The vorticity at which a superconducting disc nucleates in a non-uniform field

The linearized Ginzburg–Landau operator H = (−i∇ − A)² acts on the continuum disc r < 1, with ∂ψ/∂r = 0 at r = 1. The field is B = −4 + 12r², plus a line of 0.25 flux quanta at the centre, where ψ vanishes, so A_φ = 0.25/r − 2r + 3r³. Which angular factor e^(imφ) has the lowest level E, and what is E?

Bounds are rounded outwards (lower ones down, upper ones up). Gaps come from the printed numbers.

The enclosed flux is Φ = 0.25 − 2r² + 3r⁴ quanta, and sector m has the potential (m − Φ)²/r². Since −1/12 ≤ Φ ≤ 1.25, any m < −1 or m > 2 has a higher potential everywhere than the nearer of those two, and can't be lowest. Put x = r² and write the radial function as r^|m − 0.25| f(x). For f > 0 obeying the boundary conditions, a sector's lowest level lies within the range of Hf/f (Barta). When its numerator and denominator are expanded in x^j(1 − x)^(n − j), with n the larger degree, Hf/f is a weighted mean of the ratios of their coefficients. Numerical solutions suggest separating the sectors at 2.

m = 0: Hf = [−8x f″ − 10f′ − (2 − 11x + 24x² − 18x³)f]/2, with f′(1) = −(1/8)f(1).
  f = 11 − 5x + 2x², f′ = −5 + 4x,
  Hf/f = (28 + 59x − 323x² + 340x³ − 138x⁴ + 36x⁵)/(22 − 10x + 4x²).
The ratios are 28/22 ≈ 1.27, 199/100 ≈ 1.99, 193/184 ≈ 1.05, 5/172 ≈ 0.03, −51/82 ≈ −0.62, 2/16 ≈ 0.13, all below 2.

m = −1: Hf = [−8x f″ − 18f′ − (10 − 23x + 24x² − 18x³)f]/2, with f′(1) = −(5/8)f(1).
  f = 18 − 15x + 5x², f′ = −15 + 10x,
  Hf/f = (90 + 304x − 827x² + 799x³ − 390x⁴ + 90x⁵)/(36 − 30x + 10x²).
The ratios are 90/36 ≈ 2.50, 754/150 ≈ 5.03, 1289/250 ≈ 5.16, 1042/210 ≈ 4.96, 393/90 ≈ 4.37, 66/16 ≈ 4.13, all above 2.

m = 1: Hf = [−8x f″ − 14f′ + (6 − x − 24x² + 18x³)f]/2, with f′(1) = −(3/8)f(1).
  f = 9 + x − 2x², f′ = 1 − 4x,
  Hf/f = (40 + 85x − 229x² + 140x³ + 66x⁴ − 36x⁵)/(18 + 2x − 4x²).
The ratios are 40/18 ≈ 2.22, 285/92 ≈ 3.10, 511/184 ≈ 2.78, 363/180 ≈ 2.02, 199/86 ≈ 2.31, 66/16 ≈ 4.13, all above 2.

m = 2: Hf = [−8x f″ − 22f′ + (14 − 13x − 24x² + 18x³)f]/2, with f′(1) = −(7/8)f(1).
  f = 15 − 7x, f′ = −7,
  Hf/f = (364 − 293x − 269x² + 438x³ − 126x⁴)/(30 − 14x).
The ratios are 364/30 ≈ 12.13, 1163/106 ≈ 10.97, 1036/138 ≈ 7.51, 477/78 ≈ 6.12, 114/16 ≈ 7.13, all above 2.

So the ground state has m = 0. Polynomials fitted to flatten Hf/f about the numerical energies, checked exactly, for it and for m = 1, which lies about 2.19 higher:
degree | E ≥ | E ≤ | m = 1 level ≥ | ≤ | E's gap/splitting | seconds
3 | 0.34 | 0.92 | 2.52 | 3.17 | 0.26 | 0.01
4 | 0.621 | 0.655 | 2.811 | 2.849 | 0.016 | 0.01
6 | 0.63879 | 0.63942 | 2.83009 | 2.83055 | 2.9e-4 | 0.02
8 | 0.639104 | 0.639118 | 2.8303121 | 2.8303206 | 6.4e-6 | 0.03

The candidate sectors' lowest levels are about 4.508 (m = −1), 0.639 (m = 0), 2.830 (m = 1) and 7.793 (m = 2).

The lowest sector as B is scaled, with the flux line fixed:
factor | m | lower | upper
0.3 | 0 | 0.5548 | 0.5549
0.55 | 0 | 0.5577 | 0.5578
0.85 | 0 | 0.6011 | 0.6012
1 | 0 | 0.6391 | 0.6392
1.1 | 0 | 0.6704 | 0.6705